Particular solutions in a convex quadrilateral

The vertices are A(0, 0), B(8, 1), C(6, 4) and D(1, 3), anticlockwise. Enclose the lowest eigenvalues of the continuum −∇² with hard walls.

Bounds are rounded outwards (lower ones down, upper ones up), and the relative error ε is rounded up.

In polar coordinates about a corner, with θ = 0 on the next side and continuous across the polygon, write [ν] = J_ν(1.14r) sin νθ. If ν is a multiple of 180°/angle, this vanishes on both adjacent sides. The sum u of the terms below solves −∇²u = 1.14²u exactly, and is fitted to be small on the walls. Every fit starts from an accurate finite-element estimate of the level.

corner | angle | terms | r, θ at (4, 2) | value there
A | 64.44° | 0.05[2.793] + 0.01[5.587] | 4.472, 19.4° | 0.014
B | 63.43° | 0.09[2.838] − 0.06[5.675] | 4.123, 42.3° | 0.037
C | 112.38° | 1.32[1.602] + 0.35[3.203] + 0.44[4.805] | 2.828, 33.7° | 0.594
D | 119.74° | 0.93[1.503] − 0.31[3.006] + 0.19[4.510] − 0.21[6.013] | 3.162, 90.0° | 0.356

side | u at its midpoint, corner by corner | proved bound on its size along the side
AB | −0.0129 + 0.0224 = 0.0095 | 0.019
BC | −0.0046 + 0.0053 = 0.0007 | 0.021
CD | 0.0058 + 0.0014 = 0.0072 | 0.012
DA | 0.001 − 0.003 = −0.002 | 0.021

On the disc of radius 1.45 about (4, 2), the angular mean of u is 1.001 J₀(1.14r), whose square integrates to 1.001²π×1.45²(J₀² + J₁²), with J₀ = 0.425 and J₁ = 0.575 at the rim. So ‖u‖ ≥ 1.83. Then ε = (wall maximum)√area/‖u‖ ≤ 0.021√20/1.83 ≤ 0.052, and Moler–Payne puts a level between 1.14²/(1 ± ε), in [1.23, 1.38]. It is λ₁, since finite elements prove λ₂ ≥ 2.03. Longer sums, with the wavenumber refitted, give:

terms | relative error ε | lower | upper | time
16 | 0.027 | 1.275 | 1.347 | 70 ms
24 | 0.00037 | 1.31054 | 1.31152 | 0.1 s
32 | 3.7×10⁻⁵ | 1.310982 | 1.311080 | 0.1 s
40 | 8.6×10⁻⁶ | 1.311020 | 1.311043 | 0.2 s
48 | 4.2×10⁻⁶ | 1.311025 | 1.311037 | 0.2 s

With one corner left out and all 32 terms placed at the others, ε is 0.0096 without D (ν = 1.503), 0.0064 without C (ν = 1.602), 5.4×10⁻⁵ without B (ν = 2.838) and 5.2×10⁻⁵ without A (ν = 2.793).

Higher levels are enclosed in the same way, and numbered by finite-element bounds on their neighbours.

level | the one before ≤ | the next ≥ | ε, 48 terms | enclosure
2 | 1.32 | 3.18 | 7.6×10⁻⁷ | 2.0470511 to 2.0470543
3 | 2.05 | 4.37 | 3.4×10⁻⁶ | 3.217285 to 3.217308
4 | 3.22 | 4.63 | 1.4×10⁻⁶ | 4.452879 to 4.452892